Temple's inequality for two bosons and an impurity on an open chain of three sites

The bonds ⟨ij⟩ are 1–2, 2–3. Two bosons hop with amplitude −t and an impurity with −t′. Two bosons on one site have energy U, and each boson on the impurity's site adds V. Enclose the lowest eigenvalue E₀ for
  (a) t = 3; t′ = 3; U = 4; V = 1
  (b) t = 2; t′ = 2; U = 6; V = −1

Bounds on energies and overlaps are rounded outwards (lower ones down, upper ones up). Percentages come from the rounded numbers as printed.

(a) Let ψ depend on the particles' sites, in the order named. No off-diagonal element is positive, so by Perron–Frobenius some ground state is nonnegative and has every symmetry. Up to the site permutation (1 3), and exchanging the bosons, the amplitudes (with their weights) are ψ₁ on [1,1,1] (2), ψ₂ on [1,1,2] (2), ψ₃ on [1,1,3] (2), ψ₄ on [1,2,1] (4), ψ₅ on [1,2,2] (4), ψ₆ on [1,2,3] (4), ψ₇ on [1,3,1] (4), ψ₈ on [1,3,2] (2), ψ₉ on [2,2,1] (2), ψ₁₀ on [2,2,2] (1). The weight w counts the configurations that share an amplitude. H is symmetric for the squared norm Σ wψ², and ⟨H⟩ = Σ wψ(Hψ)/Σ wψ². On the amplitudes, H acts as
  (Hψ)₁ = 6ψ₁ − 3ψ₂ − 6ψ₄
  (Hψ)₂ = −3ψ₁ + 4ψ₂ − 3ψ₃ − 6ψ₅
  (Hψ)₃ = −3ψ₂ + 4ψ₃ − 6ψ₆
  (Hψ)₄ = −3ψ₁ + ψ₄ − 3ψ₅ − 3ψ₇ − 3ψ₉
  (Hψ)₅ = −3ψ₂ − 3ψ₄ + ψ₅ − 3ψ₆ − 3ψ₈ − 3ψ₁₀
  (Hψ)₆ = −3ψ₃ − 3ψ₅ − 3ψ₇ − 3ψ₉
  (Hψ)₇ = −3ψ₄ − 3ψ₆ + ψ₇ − 3ψ₈
  (Hψ)₈ = −6ψ₅ − 6ψ₇
  (Hψ)₉ = −6ψ₄ − 6ψ₆ + 4ψ₉ − 3ψ₁₀
  (Hψ)₁₀ = −12ψ₅ − 6ψ₉ + 6ψ₁₀

Delete row and column 5. What is left maps (3, 2, 3, 4, 5, 4, 3, 5, 3) to (−12, −10, −24, −32, −36, −32, −24, −43, −12), so none of its levels is below the smallest entry-by-entry ratio of the second vector to the first (Barta). By interlacing, the second level of these equations is at least β = −43/5. Then ⟨(H − E₀)(H − β)⟩ ≥ 0 gives E₀ ≥ ⟨H⟩ − σ²/(β − ⟨H⟩), for a state of variance σ² with ⟨H⟩ < β (Temple), while E₀ ≤ ⟨H⟩.

ψ = (1, 2, 1, 2, 3, 2, 2, 3, 2, 3) has Hψ = (−12, −16, −14, −22, −33, −24, −19, −30, −25, −30), and
  ⟨ψ|ψ⟩ = 2 + 8 + 2 + 16 + 36 + 16 + 16 + 18 + 8 + 9 = 131
  ⟨ψ|Hψ⟩ = −24 − 64 − 28 − 176 − 396 − 192 − 152 − 180 − 100 − 90 = −1402
  ⟨Hψ|Hψ⟩ = 288 + 512 + 392 + 1936 + 4356 + 2304 + 1444 + 1800 + 1250 + 900 = 15182
So ⟨H⟩ = −1402/131 ≤ −10.7022 and σ² = 15182/131 − (1402/131)² ≈ 1.3541. In terms of the three sums, Temple's bound is (β⟨ψ|Hψ⟩ − ⟨Hψ|Hψ⟩)/(β⟨ψ|ψ⟩ − ⟨ψ|Hψ⟩), so E₀ ≥ [−(43/5)·(−1402) − 15182]/[−(43/5)·131 + 1402] = −1736/153 ≥ −11.3465.

ψ = (4, 6, 5, 8, 11, 9, 7, 10, 9, 11) has Hψ = (−42, −69, −52, −85, −121, −96, −74, −108, −99, −120), and
  ⟨ψ|ψ⟩ = 32 + 72 + 50 + 256 + 484 + 324 + 196 + 200 + 162 + 121 = 1897
  ⟨ψ|Hψ⟩ = −336 − 828 − 520 − 2720 − 5324 − 3456 − 2072 − 2160 − 1782 − 1320 = −20518
  ⟨Hψ|Hψ⟩ = 3528 + 9522 + 5408 + 28900 + 58564 + 36864 + 21904 + 23328 + 19602 + 14400 = 222020
So ⟨H⟩ = −20518/1897 ≤ −10.8160 and σ² = 222020/1897 − (20518/1897)² ≈ 0.0510. Then E₀ ≥ [−(43/5)·(−20518) − 222020]/[−(43/5)·1897 + 20518] ≥ −10.8391. This state's squared overlap with the ground state is at least (β − ⟨H⟩)/(β − E₀) (Eckart), and so by the lower bound at least 0.989.

Hence −10.8391 ≤ E₀ ≤ −10.8160, a gap of 0.21% of the trial energy's depth below the best unsymmetrized configuration (at 0). Numerically (uncertified) E₀ ≈ −10.8207, so the lower bound has 80% of the slack.

(b) Now
  (Hψ)₁ = 4ψ₁ − 2ψ₂ − 4ψ₄
  (Hψ)₂ = −2ψ₁ + 6ψ₂ − 2ψ₃ − 4ψ₅
  (Hψ)₃ = −2ψ₂ + 6ψ₃ − 4ψ₆
  (Hψ)₄ = −2ψ₁ − ψ₄ − 2ψ₅ − 2ψ₇ − 2ψ₉
  (Hψ)₅ = −2ψ₂ − 2ψ₄ − ψ₅ − 2ψ₆ − 2ψ₈ − 2ψ₁₀
  (Hψ)₆ = −2ψ₃ − 2ψ₅ − 2ψ₇ − 2ψ₉
  (Hψ)₇ = −2ψ₄ − 2ψ₆ − ψ₇ − 2ψ₈
  (Hψ)₈ = −4ψ₅ − 4ψ₇
  (Hψ)₉ = −4ψ₄ − 4ψ₆ + 6ψ₉ − 2ψ₁₀
  (Hψ)₁₀ = −8ψ₅ − 4ψ₉ + 4ψ₁₀

Delete row and column 5. What is left maps (2, 1, 1, 3, 2, 3, 2, 2, 1) to (−6, 0, −4, −17, −12, −17, −12, −10, −4), so β = −6.

ψ = (1, 1, 1, 2, 3, 2, 2, 3, 2, 3) has Hψ = (−6, −10, −4, −18, −25, −16, −16, −20, −10, −20), and
  ⟨ψ|ψ⟩ = 2 + 2 + 2 + 16 + 36 + 16 + 16 + 18 + 8 + 9 = 125
  ⟨ψ|Hψ⟩ = −12 − 20 − 8 − 144 − 300 − 128 − 128 − 120 − 40 − 60 = −960
  ⟨Hψ|Hψ⟩ = 72 + 200 + 32 + 1296 + 2500 + 1024 + 1024 + 800 + 200 + 400 = 7548
So ⟨H⟩ = −960/125 = −7.68 and σ² = 7548/125 − (960/125)² = 1.4016. Then E₀ ≥ [−6·(−960) − 7548]/[−6·125 + 960] = −298/35 ≥ −8.5143.

ψ = (4, 5, 3, 10, 14, 9, 9, 12, 7, 12) has Hψ = (−34, −40, −28, −78, −110, −66, −71, −92, −58, −92), and
  ⟨ψ|ψ⟩ = 32 + 50 + 18 + 400 + 784 + 324 + 324 + 288 + 98 + 144 = 2462
  ⟨ψ|Hψ⟩ = −272 − 400 − 168 − 3120 − 6160 − 2376 − 2556 − 2208 − 812 − 1104 = −19176
  ⟨Hψ|Hψ⟩ = 2312 + 3200 + 1568 + 24336 + 48400 + 17424 + 20164 + 16928 + 6728 + 8464 = 149524
So ⟨H⟩ = −19176/2462 = −9588/1231 ≤ −7.7887 and σ² = 149524/2462 − (19176/2462)² ≈ 0.0675. Then E₀ ≥ [−6·(−19176) − 149524]/[−6·2462 + 19176] = −8617/1101 ≥ −7.8266. This state's squared overlap with the ground state is at least 0.979.

Hence −7.8266 ≤ E₀ ≤ −7.7887, a gap of 0.56% of the trial energy's depth below the best unsymmetrized configuration (at −1). Numerically E₀ ≈ −7.7942, so the lower bound has 85% of the slack.